Ising model on the chain: how to share the energy among clusters

The infinite chain has a site at every integer x, and R is the distance between two sites. Each site has a spin σ = ±1, and H = Σ J σᵢσⱼ − Σ h σᵢ, counting each pair once, with couplings labelled by symmetry class.

class | R² | example | pairs per site
1 | 1 | 0 to 1 | 1
3 | 9 | 0 to 3 | 1

Bound the ground-state energy per site, E₀, for (J₁, J₃, h) = (3, −1, 3), (5, 2, 9) and (−10, 8, 9).

With spatial averages M = ⟨σ⟩ and C = ⟨σᵢσⱼ⟩, the energy per site is E = J₁C₁ + J₃C₃ − hM. If a cluster's energy ε averages to E over its symmetry images, then E₀ ≥ min ε. Equal shares divide each coefficient by the number of such terms in the cluster. Optimized shares, from a linear program, move weight between terms that are congruent under the lattice's symmetries. Consistent marginals also allow differences of congruent products that are not in H, which average to zero too. Every bound is checked exactly on all states. The clusters need not be nested, and a site's letter also stands for its value.

sites | cluster | terms in M, C₁, C₃ | states up to symmetry
4 | a at −1, b at 0, c at 1, d at 2 | 4, 3, 1 | 10
5 | a at −1, b at 0, c at 1, d at 2, e at 3 | 5, 4, 2 | 20
7 | a at −2, b at −1, c at 0, d at 1, e at 2, f at 3, g at 4 | 7, 6, 4 | 72
9 | a at −3, b at −2, c at −1, d at 0, e at 1, f at 2, g at 3, k at 4, l at 5 | 9, 8, 6 | 272
11 | a at −4, b at −3, c at −2, d at −1, e at 0, f at 1, g at 2, k at 3, l at 4, m at 5, o at 6 | 11, 10, 8 | 1056

The 4-site cluster can be checked by hand. The table below lists its states up to symmetry, with their sums of the terms in M, C₁, C₃, and their energies.
For (3, −1, 3), equal shares for (M, C₁, C₃) are (−3/4, 1, −1), which gives ε₁ ≥ −7/2. Adding (1/4)(a + d) − (1/4)(b + c), which averages to 0, gives ε₁′ ≥ −3.
For (5, 2, 9), equal shares are (−9/4, 5/3, 2), which gives ε₂ ≥ −7.
For (−10, 8, 9), equal shares are (−9/4, −10/3, 8), which gives ε₃ ≥ −95/6. Adding −(9/4)(a + d) + (9/4)(b + c), which averages to 0, gives ε₃′ ≥ −34/3.

abcd | sums of its terms | 4ε₁ | ε₁′ | 12ε₂ | 12ε₃ | 3ε₃′
++++ | 4, 3, 1 | −4 | −1 | −24 | −132 | −33
+++− | 2, 1, −1 | 2 | 0 | −58 | −190 | −34
++−+ | 2, −1, 1 | −14 | −3 | −50 | 82 | 7
++−− | 0, 1, −1 | 8 | 2 | −4 | −136 | −34
+−+− | 0, −3, −1 | −8 | −2 | −84 | 24 | 6
+−−+ | 0, −1, 1 | −8 | −1 | 4 | 136 | 7
+−−− | −2, 1, −1 | 14 | 4 | 50 | −82 | −34
−++− | 0, −1, 1 | −8 | −3 | 4 | 136 | 61
−+−− | −2, −1, 1 | −2 | −1 | 58 | 190 | 61
−−−− | −4, 3, 1 | 20 | 5 | 192 | 84 | 21

For (3, −1, 3), take σ = −1 only where x ≡ 0 mod 3 (3-site cell). Its moments (M, C₁, C₃) are (1/3, −1/3, 1), so E₀ ≤ −3. The table gives a lowest state of each cluster under equal shares, and its lower bounds. Gaps, in brackets, are relative to the ordering energy (a uniformly random configuration’s energy minus this one’s), 3. Consistent marginals gain nothing over optimized shares on these clusters.

sites | lowest state | equal | optimized
4 | ++−+ | −7/2 (17%) | −3
5 | +−++− | −31/10 (3.3%) | −3
7 | ++−++−+ | −23/7 (9.5%) | −3
9 | +−++−++−+ | −7/2 (17%) | −3
11 | +−++−++−+−+ | −343/110 (3.9%) | −3

So E₀ = −3. On 4 sites equal shares pick ++−+, which, averaged over the cluster's symmetries, gives ⟨b⟩ = 0 but ⟨a⟩ = 1, although these are congruent.

For (5, 2, 9), take σ = −1 only where x ≡ 0 mod 2 (2-site cell). Its moments are (0, −1, −1), so E₀ ≤ −7. Gaps, in brackets, are relative to the ordering energy, 7. Consistent marginals gain nothing over optimized shares on these clusters. An entry “same” repeats the bound to its left.

sites | lowest state | equal | optimized
4 | +−+− | −7 | same
5 | +−+−+ | −44/5 (26%) | −7
7 | +−+−+−+ | −58/7 (18%) | −7
9 | +−+−+−+−+ | −8 (14%) | −7
11 | +−+−+−+−+−+ | −86/11 (12%) | −7

So E₀ = −7. On 5 sites equal shares pick +−+−+, which gives ⟨b⟩ = −1 but ⟨a⟩ = 1.

For (−10, 8, 9), take σ = −1 only where x ≡ 0, 1, 2 mod 6 (6-site cell). Its moments are (0, 1/3, −1), so E₀ ≤ −34/3. Gaps, in brackets, are relative to the ordering energy, 34/3. Consistent marginals gain nothing over optimized shares on these clusters.

sites | lowest state | equal | optimized
4 | +++− | −95/6 (40%) | −34/3
5 | +++−− | −74/5 (31%) | −34/3
7 | +++−−−+ | −265/21 (11%) | −34/3
9 | +++−−−+++ | −16 (41%) | −34/3
11 | +++++−−−+++ | −155/11 (24%) | −34/3

So E₀ = −34/3.

The linear programs for the two largest clusters took 0.2 s on 9 sites and 4 s on 11 sites.